A one-dimensional cluster A₂BC with contact forces

The real line holds two bosons A of mass 3, one particle B of mass 1 and one particle C of mass 5. H = Σpᵢ²/2mᵢ + Σgᵢⱼδ(xᵢ − xⱼ) over six pairs (ħ = 1), where g(AA) = −3, g(AB) = 0, g(AC) = −2 and g(BC) = −2. Is A₂BC stable, and where is the bottom E of its spectrum?

Decimal bounds, including those on the margin of stability, are rounded outwards (lower ones down, upper ones up). Percentages come from the printed bounds.

A pair of reduced mass μ has the cusp exp(−κ|x|), with κ = −μg: κ(AA) = 3 × 3/2 = 9/2, κ(AB) = 0 × 3/4 = 0, κ(AC) = 2 × 15/8 = 15/4 and κ(BC) = 2 × 5/6 = 5/3. So A₂ is bound at −½ × 9/2 × 3 = −27/4, AC is bound at −½ × 15/4 × 2 = −15/4 and BC is bound at −½ × 5/3 × 2 = −5/3.

Hall–Post: the internal kinetic energy is the sum of the pairs' relative ones with weights (mᵢ + mⱼ)/12, and each weight divides that pair's energy. That gives E ≥ −(27/4)/(1/2) − 2 × (15/4)/(2/3) − (5/3)/(1/2) = −337/12 ≥ −28.0834.

Barta: E is at least the least Hψ/ψ of any positive ψ. The product ψ of the six cusps cancels every δ, and decays in each gap at the rate a = Σκ of the pairs spanning it. With vᵢ = −∂ᵢ ln ψ/mᵢ, the six orderings up to reflection have
ordering | a | v | Hψ/ψ = −Σ½mv² | probability, rounded to sum to 1
AABC | 33/4, 15/2, 55/6 | −11/4, 1/4, −5/3, 11/6 | −363/32 − 3/32 − 25/18 − 605/72 = −1019/48 | 0.0625
AACB | 33/4, 15/2, 5/3 | −11/4, 1/4, 7/6, 5/3 | −363/32 − 3/32 − 245/72 − 25/18 = −779/48 | 0.3437
ABAC | 33/4, 119/12, 55/6 | −11/4, −5/3, 1/4, 11/6 | −363/32 − 25/18 − 3/32 − 605/72 = −1019/48 | 0.0473
ABCA | 33/4, 119/12, 33/4 | −11/4, −5/3, 1/3, 11/4 | −363/32 − 25/18 − 5/18 − 363/32 = −1169/48 | 0.0525
ACAB | 33/4, 119/12, 5/3 | −11/4, −1/3, 11/4, 5/3 | −363/32 − 5/18 − 363/32 − 25/18 = −1169/48 | 0.2600
BAAC | 5/3, 119/12, 55/6 | −5/3, −11/4, 1/4, 11/6 | −25/18 − 363/32 − 3/32 − 605/72 = −1019/48 | 0.2340
The least value, in ABCA and ACAB, proves E ≥ −1169/48 ≥ −24.3542. The probabilities go as 1/Πa, and averaging with their unrounded values gives E ≤ −7867/384 ≤ −20.4869.

The v need not be a gradient. Squaring ∂ᵢ + mᵢvᵢ proves E ≥ −max Σ½mv² whenever the separation speeds of two neighbours, before and after their exchange, add up to at least −2g: 6 for AA, 0 for AB, 4 for AC and 4 for BC. The optimum rounds to this, with v reversed and negated in mirror images.
ordering | v | Σ½mv²
AABC | −2.76, 0.24, −1.47, 1.8 | 20.69325
AACB | −3.01, −0.01, 1.39, 2.12 | 20.66775
ABAC | −2.69, −1.6, 0.11, 1.86 | 20.8013
ABCA | −2.48, −1.7, 0.3, 2.55 | 20.64935
ACAB | −2.65, −0.18, 2.42, 1.64 | 20.74415
BAAC | −1.64, −2.73, 0.27, 1.8 | 20.7335
In ACAB, for instance, AC has 2.47 + 1.53 = 4 with CAAB, CA has 2.6 + 1.4 = 4 with AACB and AB has −0.78 + 0.78 = 0 with ACBA. Hence E ≥ −20.8013.

For an upper bound, let the rate in a gap depend freely on the two groups that it separates: a = 8.3 for A–ABC, 1.8 for B–A₂C, 9.2 for C–A₂B, 8.3 for A₂–BC and 9.7 for AB–AC.
ordering | probability, rounded to sum to 1 | v | Σ½mv² | contacts Σga
AABC | 0.0616 | −83/30, 0, −0.9, 1.84 | 20.35 | −24.9 − 18.4 = −43.3
AACB | 0.3148 | −83/30, 0, 1.3, 1.8 | 17.33 | −24.9 − 16.6 − 3.6 = −45.1
ABAC | 0.0527 | −83/30, −1.4, 1/6, 1.84 | 20.97 | −18.4
ABCA | 0.0584 | −83/30, −1.4, 0.28, 83/30 | 24.14 | −19.4 − 16.6 = −36
ACAB | 0.2694 | −83/30, −0.28, 79/30, 1.8 | 23.70 | −16.6 − 19.4 = −36
BAAC | 0.2431 | −1.8, −79/30, 1/6, 1.84 | 20.53 | −29.1 − 18.4 = −47.5
The unrounded entries give E ≤ −20.5844, and sums of 3, 8 and 24 such functions, with identical particles told apart and then symmetrized, give −20.6056, −20.6349 and −20.6428 (1.2 s).

Against E ≤ −20.6428, relative gaps are 36% for Hall–Post, 18% for Barta and 0.34% for the unrounded v, whose bound is −20.7137 (20 ms). Uncertified, the optimum's multipliers (and the trial state) give probability 0.280 (0.299) to AACB, 0.287 (0.274) to ACAB and 0.253 (0.252) to BAAC, the trial state's three likeliest orderings, while ⟨δ⟩ is 5.56 (5.53) for AA, 1.38 (1.41) for AB, 5.30 (5.31) for AC and 1.76 (1.73) for BC.

The same bound on the fragments gives thresholds of at least −18.9268 for B + A₂C, −101/12 for A₂ + BC, at least −6.7501 for C + A₂B, at least −5.4915 for A + ABC and −15/4 for AB + AC. So A₂BC is stable, by at least 1.7160, or about 8.3% of |E|.